Casimir inequalities for the spin-½ Heisenberg cross-coupled ladder

Each cell n ∈ ℤ has spins aₙ and bₙ of length ½ (ħ = 1), and

H = Σₙ [2 (aₙ·aₙ₊₁ + bₙ·bₙ₊₁ + aₙ·bₙ) − aₙ·bₙ₊₁ − bₙ·aₙ₊₁].

Bound the ground-state energy per cell, e, in exact rationals by adding angular momenta.

Bounds and percentage ranges are rounded outwards (lower ends down, upper ends up). The gap and percentages come from the printed bounds.

Averaged over n, let x = ⟨aₙ·aₙ₊₁ + bₙ·bₙ₊₁⟩/2, y = ⟨aₙ·bₙ⟩ and z = ⟨aₙ·bₙ₊₁ + bₙ·aₙ₊₁⟩/2, so that e = 4x + 2y − 2z. A block here is two groups of spins, with one coupling inside each and one between them. The pairs in a group of total length A add up to [A(A + 1) − Σs(s + 1)]/2, and groups of lengths A ≥ B have a scalar product in [−B(A + 1), AB]. A block's lowest level, averaged over its images under the lattice's symmetries, is a linear inequality on the means, and a linear program combines these.

Single bonds give x ≥ −3/4, y ≥ −3/4 and z ≤ 1/4, so e ≥ −3 − 3/2 − 1/2 = −5.

Blocks of three spins:
- a₂·(a₁ + a₃) ≥ −½×(1 + 1), so x ≥ −1/2 (the last optimum had −3/4).
- a₁·(b₁ + a₂) ≥ −½×(1 + 1), so x + y ≥ −1 (was −3/2).
Then e = 2x + 2(x + y) − 2z ≥ −1 − 2 − 1/2 = −7/2 = −3.5. An optimal point is x = −1/2, y = −1/2, z = 1/4.

Blocks of four spins:
- a₂·(a₁ + b₂ + a₃) ≥ −½×(3/2 + 1), so 2x + y ≥ −5/4 (was −3/2).
Then e = 2(2x + y) − 2z ≥ −5/2 − 1/2 = −3. An optimal point is x = −1/4, y = −3/4, z = 1/4. Such blocks of five or six gain nothing in x, y and z alone.

All two-group blocks of up to six among seven consecutive spins (ordered a₁, b₁, a₂, …), with 7 unknowns, stay at −3.

From above, take products of blocks in which two groups at full length are coupled to their least total spin. The projection theorem gives the moments, and a bond between blocks has their product. Periods of 1, 2, 3 and 4 cells were searched.
- Single spins, repeated every two cells: point a₁, b₂ up and b₁, a₂ down. Then x = −1/4, y = −1/4 and z = 1/4, so e ≤ −2.
- Pairs: nothing lower was found.
- Up to four spins, repeated every two cells: couple a₁ + b₂ (spin 1) with b₁ + a₂ (spin 1) to a singlet, so that, for example, ⟨a₁·b₁⟩ = −1/2. Then x = (−2×1/2 + 2×0)/4 = −1/4, y = −1/2 and z = (2×1/4 + 2×0)/4 = 1/8, so e ≤ −9/4 = −2.25.

Numerically, weighted clusters of 13 spins certify e ≥ −2.774 (7 s for the best cluster tried), and a matrix-product state of bond dimension 32 certifies e ≤ −2.745 (0.6 s). The gap between the rational bounds −3 and −9/4 is 0.750, about 27% of |e| ≈ 2.745. By the numerical bounds, the rational lower bound's own error is 30 to 34% of that gap.

The matrix-product state has x = −0.3537, y = −0.4446 and z = 0.2208 (uncertified). Its excess over −3 is the sum of each inequality's slack times its multiplier:

inequality | slack | multiplier | product
2x + y ≥ −5/4 | 0.0980 | 2 | 0.1960
z ≤ 1/4 | 0.0292 | 2 | 0.0584

These products, from the rounded means, add up to 0.2544.